Certified correlations of the spin-1 XXZ bond-alternating chain with single-ion anisotropy

Each cell n ∈ ℤ has spins aₙ and bₙ of length 1 (ħ = 1), and

H = Σₙ [aˣₙbˣₙ + aʸₙbʸₙ + 0.5 [aᶻₙbᶻₙ + bˣₙaˣₙ₊₁ + bʸₙaʸₙ₊₁ + (aᶻₙ)² + (bᶻₙ)²] + 0.25 bᶻₙaᶻₙ₊₁].

Bound the mean of O = bˣₙaˣₙ₊₁ + bʸₙaʸₙ₊₁, averaged over n, in every ground state, and then other correlations.

Bounds, including those on probabilities, are rounded outwards (lower ones down, upper ones up). Widths and probabilities come from the printed bounds.

The spectrum of O runs from about −1.414 to about 1.414. A matrix-product state of bond dimension χ = 48 has energy at most U = −1.4101 per cell. A ground state of H is a trial state for H + tΣₙO, so if that operator's energy is at least L(t), then t⟨O⟩ ≥ L(t) − U.

For t = 2, that operator is the sum of the translates of

K = aˣ₁bˣ₁ + aʸ₁bʸ₁ + 0.5 aᶻ₁bᶻ₁ + 2.5 (bˣ₁aˣ₂ + bʸ₁aʸ₂) + 0.25 bᶻ₁aᶻ₂ − 0.25 (aᶻ₁)² + 0.75 (aᶻ₂)² + 0.5 (bᶻ₁)².

The sectors of K begin at −4.025 for total Sᶻ = 0, −3.804 for ±1, −2.031 for ±2 and 1.75 for ±3. The lowest is a root of 16λ⁴ − 20λ³ − 346λ² + 196λ + 891. So ⟨O⟩ ≥ (−4.025 + 1.4101)/2 ≥ −1.308.

For t = −0.25, take

K = 0.2 (aˣ₁bˣ₁ + aʸ₁bʸ₁) + 0.8 (aˣ₂bˣ₂ + aʸ₂bʸ₂) + 0.16 aᶻ₁bᶻ₁ + 0.34 aᶻ₂bᶻ₂ + 0.16 (bˣ₁aˣ₂ + bʸ₁aʸ₂) + 0.09 (bˣ₂aˣ₃ + bʸ₂aʸ₃) + 0.16 bᶻ₁aᶻ₂ + 0.09 bᶻ₂aᶻ₃ + 0.06 (aᶻ₁)² + 0.46 (aᶻ₂)² − 0.02 (aᶻ₃)² + 0.2 (bᶻ₁)² + 0.3 (bᶻ₂)².

The lowest sectors of K begin at −1.261 for total Sᶻ = 0, −1.2631 for ±1 and −1.108 for ±2. So ⟨O⟩ ≤ (−1.264 + 1.4101)/(−0.25) ≤ −0.584.

Averaged over translations, any state's density matrix on the consecutive sites a₁, b₁, a₂, b₂, a₃, b₃ (written a₁…b₃) has equal marginals on its first and last four spins. Minimizing the energy over all such matrices, at round values of t picked with hindsight from the optimization below, gives:

t | L(t) | ⟨O⟩
−0.5 | −1.190 | ≤ −0.440
−0.2 | −1.2900 | ≤ −0.600
−0.1 | −1.3645 | ≤ −0.456
0.2 | −1.6461 | ≥ −1.180
0.5 | −1.968 | ≥ −1.116
1 | −2.540 | ≥ −1.130

With t optimized for each side, and shown rounded, the interval closes as follows. Each row rests on separate certificates, which are not printed. Widths are fractions of the operator's spectral range.

best cluster tried of each length, by L(0) | L(0) | best t (lower, upper) | ⟨O⟩ | width | time
a₁b₁a₂ | −1.585 | 3.32, −0.3725 | −1.280 to −0.496 | 28% | 0.08 s
a₁…b₂ | −1.512 | 1.26, −0.345 | −1.225 to −0.509 | 25% | 0.1 s
a₁…a₃ | −1.458 | 0.9788, −0.2412 | −1.156 to −0.600 | 20% | 0.4 s
a₁…b₃ | −1.452 | 0.539, −0.231 | −1.114 to −0.605 | 18% | 4 s

Without any U, a₁…b₃ allows −1.415 to 1.415; with U = −1.041 (χ = 1), −1.329 to 0.264; with U = −1.347 (χ = 2), −1.192 to −0.382; with U = −1.4031 (χ = 4), −1.126 to −0.576.

The same method bounds other means. The last two columns, from the density matrix that gives L(0) and from the trial state, are uncertified.

operator | spectral range | proved on a₁…b₃ | width | at L(0) | trial state
aˣₙbˣₙ + aʸₙbʸₙ | 2.828 | −1.346 to −1.129 | 7.7% | −1.255 | −1.256
aᶻₙbᶻₙ | 2 | −0.413 to −0.174 | 12% | −0.287 | −0.288
bˣₙaˣₙ₊₁ + bʸₙaʸₙ₊₁ | 2.828 | −1.114 to −0.605 | 18% | −0.912 | −0.828
bᶻₙaᶻₙ₊₁ | 2 | −0.229 to −0.007 | 11% | −0.113 | −0.093
(aᶻₙ)² | 1 | 0.325 to 0.544 | 22% | 0.432 | 0.428
aᶻₙaᶻₙ₊₁ | 2 | −0.084 to 0.106 | 9.5% | −0.001 | 0.003
aˣₙaˣₙ₊₁ + aʸₙaʸₙ₊₁ | 2.828 | 0.524 to 1.002 | 17% | 0.811 | 0.719
aᶻₙbᶻₙ₊₁ | 2 | −0.143 to 0.069 | 11% | −0.032 | −0.023
aˣₙbˣₙ₊₁ + aʸₙbʸₙ₊₁ | 2.828 | −0.992 to −0.494 | 18% | −0.784 | −0.667

These averages over n have consequences. The spins aₙ and bₙ are entangled for at least some n, as −1.129 < −1, the limit for separable states. The spin aₙ has z component 0 with mean probability 45.6 to 67.5%. The signs of ⟨aᶻₙaᶻₙ₊₁⟩ and ⟨aᶻₙbᶻₙ₊₁⟩ stay open.